Weighted clusters for the spin-1/2 Heisenberg model on the bilayer triangular lattice, J = (0.3, 1)

Spins 1/2 sit on the infinite bilayer triangular lattice. Its 2D cell has two sites (A1, A2), and A1(1,0) is A1 shifted by (1,0) cells. Each cell's seven bonds form two symmetry classes:
class 1, J₁ = 0.3: A1–A1(1,0), A1–A1(0,1), A1–A1(1,−1), A2–A2(1,0), A2–A2(0,1), A2–A2(1,−1) (in a layer, making separate nets)
class 2, J₂ = 1: A1–A2 (rungs, making dimers)
H = Σ J Sᵢ·Sⱼ counts each bond once, with ħ = 1. Bound the ground-state energy per site, e.

Bounds are rounded outwards (lower ones down, upper ones up). Unless stated otherwise, gaps and percentages come from the printed numbers.

Let c₁, c₂ be the means of ⟨S·S⟩ over each class. Then e = 0.9 c₁ + 0.5 c₂. Adding angular momenta shows c₁ + c₂ ≥ −1 on a two-arm star (A1, A2, A1(1,0)) and 2c₁ + c₂ ≥ −5/4 on a three-arm star (A1, A2, A1(1,0), A1(−1,0)). Multiplying by 0.1 and 0.4 and summing gives e ≥ −0.6000.

Any state bounds e from above. These repeat a unit along the given cell vectors, perhaps with commuting or disjoint gates on top, so that interval arithmetic can evaluate them on the infinite lattice.
optimized unit | repeated by | e ≤
six unentangled spins | (1,1) (1,−2) | −0.2375 + 10⁻⁶
six spins with 21 commuting gates exp(−iθSᶻSᶻ), one a bond, in local axes | (1,1) (1,−2) | −0.3757
one 16-site and one 8-site cluster | (3,0) (2,−4) | −0.3993
one 12-site cluster joined by three 4-site gates | (3,−3) (1,1) | −0.4024

For Anderson's cluster bound, spread one cell's total couplings, 1.8 for c₁ and 1 for c₂, over the matching terms in a cluster, to make an operator W. Averaged over its symmetry copies, ⟨W⟩ = 2e in the ground state, so e ≥ λ/2 for its lowest eigenvalue λ. The weights can be tuned, and other terms added with weights that cancel over equivalent places, since neither changes that average. These are six of 44 clusters tried with tuned weights, each the best trade-off of bound and simplicity in its size range, except V, picked as a weaker contrast:
I, a class-1 bond with three of its ten neighbours: A1, A1(1,0), A2, A1(0,1), A1(1,−1)
II, A1 with its seven neighbours: A1, A2, A1(1,0), A1(−1,0), A1(0,1), A1(0,−1), A1(1,−1), A1(−1,1)
III, A1 with its seven neighbours and three further sites: A1, A1(−1,0), A1(0,−1), A1(−1,1), A1(1,0), A1(0,1), A1(1,−1), A2, A2(−1,0), A2(0,−1), A2(−1,1)
IV, A1 with its seven neighbours and four further sites: A1, A1(−1,0), A1(0,−1), A1(−1,1), A1(1,0), A1(0,1), A1(1,−1), A2, A2(0,−1), A2(−1,1), A2(0,1), A2(1,−1)
V, a class-1 triangle with six of its twelve neighbours and three further sites: A1, A1(1,0), A1(0,1), A1(1,1), A1(1,−1), A1(−1,1), A2, A2(1,0), A2(0,1), A2(1,1), A2(1,−1), A2(−1,1)
VI, a class-1 bond with its ten neighbours and four further sites: A1, A1(1,0), A1(0,1), A1(1,−1), A2, A2(1,0), A2(0,1), A2(1,−1), A1(−1,0), A1(2,0), A2(−1,0), A2(2,0), A1(0,−1), A1(1,1), A1(−1,1), A1(2,−1)

The table has certified lower bounds on e, with the number of free weights in brackets. The gap is from a row's best bound to the best trial state's energy, relative to that energy's magnitude, 0.4024.
cluster | sites | bonds by class | equal weights | tuned weights | added pair terms | added four-site terms | gap | seconds
I | 5 | 5+1 | −0.5694 | −0.4647 (2) | −0.4646 (3) | −0.4565 (4) | 13% | <0.1
II | 8 | 12+1 | −0.5853 | −0.4378 (1) | none free | none free | 8.8% | 0.3
III | 11 | 17+4 | −0.4754 | −0.4297 (11) | −0.4280 (27) | not run | 6.4% | 0.7
IV | 12 | 18+5 | −0.4522 | −0.4286 (6) | −0.4280 (15) | not run | 6.4% | 0.8
V | 12 | 18+6 | −0.4559 | −0.4389 (2) | −0.4377 (3) | −0.4364 (27) | 8.4% | 1
VI | 16 | 26+6 | −0.4383 | −0.4262 (10) | −0.4216 (32) | not run | 4.8% | 33
On VI, tuned weights close 34% of the gap from −0.4383 and added pair terms 13%. The 11 sites of III beat the 12 of V by 0.0084.

Number the sites of IV from 1 to 12. Each row's terms share its weight evenly.
for | terms | equal weight | mean in a ground state of that W | tuned weight
c₁ | 1–2, 1–5 | 0.2 | −0.027 | 0.45
c₁ | 1–3, 1–4, 1–6, 1–7 | 0.4 | −0.111 | 0.93
c₁ | 2–3, 2–4, 5–6, 5–7 | 0.4 | −0.265 | 0.2
c₁ | 3–7, 4–6 | 0.2 | −0.181 | 0.11
c₁ | 8–9, 8–10, 8–11, 8–12 | 0.4 | −0.124 | 0.09
c₁ | 9–12, 10–11 | 0.2 | −0.218 | 0.02
c₂ | 1–8 | 0.2 | −0.645 | 0.8
c₂ | 3–9, 4–10, 6–11, 7–12 | 0.8 | −0.613 | 0.2
Equal weights let c₁ be −0.265 on 2–3 but −0.027 on the equivalent 1–2. Tuning gives these two terms the weights 0.050 and 0.23, and both means become −0.110 in a mixture of the tuned W's lowest states. For total Sᶻ = 0, 1, 2, 3, 4, W's lowest levels are −0.8572, −0.8572, −0.8125, −0.7647, −0.7010, and no other sector goes below the least of them. With these rounded weights, interval Cholesky factorization proves W ≥ −0.8572, so e ≥ −0.4286.

That optimum still tells apart operators that the lattice makes equivalent. Added terms equalize the sets (a), (b) and (c) in turn, each the best of up to four tried, using seven of the nine further free weights.
set | added terms | mean just before its turn | weight
(a) | S·S on 1–9, 1–10, 1–11, 1–12 | 0.094 | −0.154
(a) | S·S on 2–8, 5–8 | 0.095 | 0.162
(a) | S·S on 2–9, 2–10, 5–11, 5–12 | 0.094 | 0.011
(a) | S·S on 3–8, 4–8, 6–8, 7–8 | 0.095 | 0.21
(a) | S·S on 3–12, 4–11, 6–10, 7–9 | 0.095 | −0.229
(b) | S·S on 2–11, 2–12, 5–9, 5–10 | −0.162 | −0.031
(b) | S·S on 3–10, 4–9, 6–12, 7–11 | −0.120 | 0.031
(c) | S·S on 2–5 | 0.068 | 0.015
(c) | S·S on 3–6, 4–7 | 0.009 | 0
(c) | S·S on 9–11, 10–12 | 0.004 | −0.015
The eight earlier weights are now 0.591, 1.119, 0.182, 0.033, −0.063, −0.062, 0.799, 0.201. With this rounding, W ≥ −0.8560, so e ≥ −0.4280, a gain of 0.0006. With unrounded weights, the three steps bring 28.9%, 29.5% and 41.6% of the gain.

The best lower bound is the table's entry for VI with added pair terms, whose certificate isn't printed. So −0.4216 ≤ e ≤ −0.4024, which is 0.1649 to 0.1841 below the unentangled state's −0.2375. Diagonalizing 18 sites with periods (3,0) (0,3) gives an uncertified −0.4178.
uncertified mean | optimum of cluster VI | best trial state | difference × coefficient in e
c₁ | −0.0981 | −0.0606 | 0.0338
c₂ | −0.6666 | −0.6958 | −0.0146
The last column adds up to 0.0192, which is cluster VI's gap.

Retuning cluster IV, without added terms, at other values of J₁ gives these bounds, beside its uncertified means:
J₁ | e ≥ | c₁ | c₂
−0.3 | −0.4554 | 0.18 | −0.59
−0.1 | −0.3825 | 0.05 | −0.73
0.1 | −0.3814 | −0.04 | −0.74
0.5 | −0.5073 | −0.15 | −0.57
0.7 | −0.6040 | −0.17 | −0.49
1.1 | −0.8251 | −0.19 | −0.38
Used as a trial state at another J₁, the original ground state has energy e + (3c₁)(J₁ − 0.3), which can't be below that row's bound. Since e ≤ −0.4024, J₁ = 0.7 gives c₁ ≥ (−0.6040 + 0.4024)/1.2 ≥ −0.168 and J₁ = 0.1 gives c₁ ≤ (−0.3814 + 0.4024)/(−0.6) ≤ −0.035.